A sum of squares for spinless fermions on an open chain of six sites

The c are fermion operators, and n = c†c. There are N particles. Enclose the lowest eigenvalue E₀ of
  (a) H = −n₁n₂ − 2n₂n₃ − 2n₃n₄ − 2n₄n₅ − n₅n₆ − (c†₁c₂ + c†₂c₃ + c†₃c₄ + c†₄c₅ + c†₅c₆ + h.c.); N = 3
  (b) H = −2n₁n₂ − 2n₂n₃ − 2n₃n₄ − 2n₄n₅ − 2n₅n₆ − (c†₁c₂ + c†₂c₃ + c†₃c₄ + c†₄c₅ + c†₅c₆ + h.c.); N = 4

Bounds are rounded outwards (lower ones down, upper ones up). Unless stated otherwise, percentages come from the rounded numbers as printed.

(a) The aim is to write the energy as a constant plus squares A†A, whose means cannot be negative. H is unchanged by complex conjugation and the site permutation (1 6)(2 5)(3 4). Average the ground state over the group that these generate, and write ≃ between operators that then have equal means. Then H ≃ −4c†₁c₂ − 4c†₂c₃ − 2c†₃c₄ − 2n₁n₂ − 4n₂n₃ − 2n₃n₄. Take
  A₁ = n₅c†₆ + 2n₆c†₅
    A₁†A₁ = n₅ + 4n₆ − 5n₅n₆ − (2c†₅c₆ + h.c.) ≃ 4n₁ + n₂ − 4c†₁c₂ − 5n₁n₂
  A₂ = 2n₂ − 3c†₂c₁ (a G condition, as squares of one-body operators are called)
    A₂†A₂ = 9n₁ + 4n₂ − 9n₁n₂ − (6c†₁c₂ + h.c.) ≃ 9n₁ + 4n₂ − 12c†₁c₂ − 9n₁n₂
  A₃ = 1 + 2n₄ − 3n₅ − n₆ − 4c†₄c₅ + 2c†₅c₄ − n₅n₆
    A₃†A₃ = 1 + 12n₄ + 19n₅ − n₆ − 32n₄n₅ − 4n₄n₆ + 13n₅n₆ − 4n₄n₅n₆ − (16c†₄c₅ + h.c.) ≃ 1 − n₁ + 19n₂ + 12n₃ − 32c†₂c₃ + 13n₁n₂ − 4n₁n₃ − 32n₂n₃ − 4n₁n₂n₃
  A₄ = n₄ − c†₄c₃ − n₃n₄
    A₄†A₄ = n₃ + n₄ − 2n₃n₄ − (c†₃c₄ + h.c.) ≃ 2n₃ − 2c†₃c₄ − 2n₃n₄
  (Σn − 3) ≃ −3 + 2n₁ + 2n₂ + 2n₃, whose mean is 0
Let W = 5A₁†A₁ + A₂†A₂ + A₃†A₃ + 8A₄†A₄ − 14(Σn − 3), and compare it with the energy term by term:
operator | coefficient in W | in 8H
c†₁c₂ | 5·(−4) − 12 = −32 | −32
c†₂c₃ | −32 | −32
c†₃c₄ | 8·(−2) = −16 | −16
n₁n₂ | 5·(−5) − 9 + 13 = −21 | −16
n₂n₃ | −32 | −32
n₃n₄ | 8·(−2) = −16 | −16
n₁ | 5·4 + 9 − 1 − 14·2 = 0 | 0
n₂ | 5 + 4 + 19 − 14·2 = 0 | 0
n₃ | 12 + 8·2 − 14·2 = 0 | 0
n₁n₃ | −4 | 0
n₁n₂n₃ | −4 | 0
1 | 1 − 14·(−3) = 43 | 0
So 8H ≃ W − 43 + 5n₁n₂ + 4n₁n₃ + 4n₁n₂n₃. As ⟨W⟩ ≥ 0 and products of n's have means in [0, 1] and the other terms in [−½, ½], E₀ ≥ −43/8 = −5.375.

For an upper bound, take the state (unnormalized; a ket lists its sites' occupations, and its own creation operators stand in the order of those sites):
  2|101100⟩ + 2|101010⟩ + |101001⟩ + 2|100110⟩ + |100101⟩ + 5|011100⟩ + 4|011010⟩ + 2|011001⟩ + 4|010110⟩ + 2|010101⟩ + 5|001110⟩ + 2|001101⟩ on sites 1, 2, 3, 4, 5 and 6, with ⟨c†₁c₂⟩ = ⟨c†₅c₆⟩ = 5/18, ⟨c†₂c₃⟩ = ⟨c†₄c₅⟩ = 2/9, ⟨c†₃c₄⟩ = 25/108, ⟨n₁n₂⟩ = ⟨n₅n₆⟩ = 0, ⟨n₂n₃⟩ = ⟨n₄n₅⟩ = 5/12, ⟨n₃n₄⟩ = 29/54
This gives −4·(5/18) − 4·(2/9) − 2·(25/108) = −133/54 from the hopping and −4·(5/12) − 2·(29/54) = −74/27 from the interaction. So ⟨H⟩ = −281/54 ≤ −5.2037.

Hence −5.375 ≤ E₀ ≤ −5.2037, a gap of 7.0% of the energy that the trial state gains by hopping (2.463). Numerically (uncertified) E₀ ≈ −5.2746, so the lower bound has 59% of the slack. Of the unrounded lower bound's slack in the ground state, in shares rounded to add up, the squares in turn hold 1%, 25%, 15%, 4%, and the leftover terms 55%.

(b) Average as before. Then H ≃ −4c†₁c₂ − 4c†₂c₃ − 2c†₃c₄ − 4n₁n₂ − 4n₂n₃ − 2n₃n₄. Take
  A₁ = n₃c†₄ + n₄c†₃
    A₁†A₁ = n₃ + n₄ − 2n₃n₄ − (c†₃c₄ + h.c.) ≃ 2n₃ − 2c†₃c₄ − 2n₃n₄
  A₂ = 2n₄c†₅ + 3n₅c†₄
    A₂†A₂ = 4n₄ + 9n₅ − 13n₄n₅ − (6c†₄c₅ + h.c.) ≃ 9n₂ + 4n₃ − 12c†₂c₃ − 13n₂n₃
  A₃ = 6 − n₃ − 2c†₁c₂ − 11c†₂c₁ − 5n₁n₂ + n₂n₃
    A₃†A₃ = 36 + 121n₁ + 4n₂ − 11n₃ − 160n₁n₂ + 11n₂n₃ − (78c†₁c₂ − 2n₃c†₁c₂ + h.c.) ≃ 36 + 121n₁ + 4n₂ − 11n₃ − 156c†₁c₂ − 160n₁n₂ + 11n₂n₃ + 4n₃c†₁c₂
  (Σn − 4) ≃ −4 + 2n₁ + 2n₂ + 2n₃, whose mean is 0
Let W = 40A₁†A₁ + 13A₂†A₂ + A₃†A₃ − 60(Σn − 4):
operator | in W | in 40H
c†₁c₂ | −156 | −160
c†₂c₃ | 13·(−12) = −156 | −160
c†₃c₄ | 40·(−2) = −80 | −80
n₁n₂ | −160 | −160
n₂n₃ | 13·(−13) + 11 = −158 | −160
n₃n₄ | 40·(−2) = −80 | −80
n₃ | 40·2 + 13·4 − 11 − 60·2 = 1 | 0
n₂ | 13·9 + 4 − 60·2 = 1 | 0
n₃c†₁c₂ | 4 | 0
n₁ | 121 − 60·2 = 1 | 0
1 | 36 − 60·(−4) = 276 | 0
So 40H ≃ W − 276 − n₁ − n₂ − n₃ − 4c†₁c₂ − 4c†₂c₃ − 2n₂n₃ − 4n₃c†₁c₂. Thus E₀ ≥ (−276 − 1 − 1 − 1 − 2 − 2 − 2 − 2)/40 = −7.175.

For an upper bound, take the state:
  |111100⟩ + |111010⟩ + 2|110110⟩ + |110101⟩ + 4|101110⟩ + 2|101101⟩ + |101011⟩ + 7|011110⟩ + 4|011101⟩ + 2|011011⟩ + |010111⟩ + |001111⟩ on sites 1, 2, 3, 4, 5 and 6, with ⟨c†₁c₂⟩ = ⟨c†₅c₆⟩ = 38/99, ⟨c†₂c₃⟩ = ⟨c†₄c₅⟩ = 1/9, ⟨c†₃c₄⟩ = 4/99, ⟨n₁n₂⟩ = ⟨n₅n₆⟩ = 7/99, ⟨n₂n₃⟩ = ⟨n₄n₅⟩ = 71/99, ⟨n₃n₄⟩ = 29/33
This gives −4·(38/99) − 4·(1/9) − 2·(4/99) = −68/33 from the hopping and −4·(7/99) − 4·(71/99) − 2·(29/33) = −54/11 from the interaction. So ⟨H⟩ = −230/33 ≤ −6.9696.

Hence −7.175 ≤ E₀ ≤ −6.9696, a gap of 10% of the energy that the trial state gains by hopping (2.061). Numerically E₀ ≈ −7.0240, so the lower bound has 74% of the slack. The squares hold 6%, 8%, 15%, and the leftover terms 71%.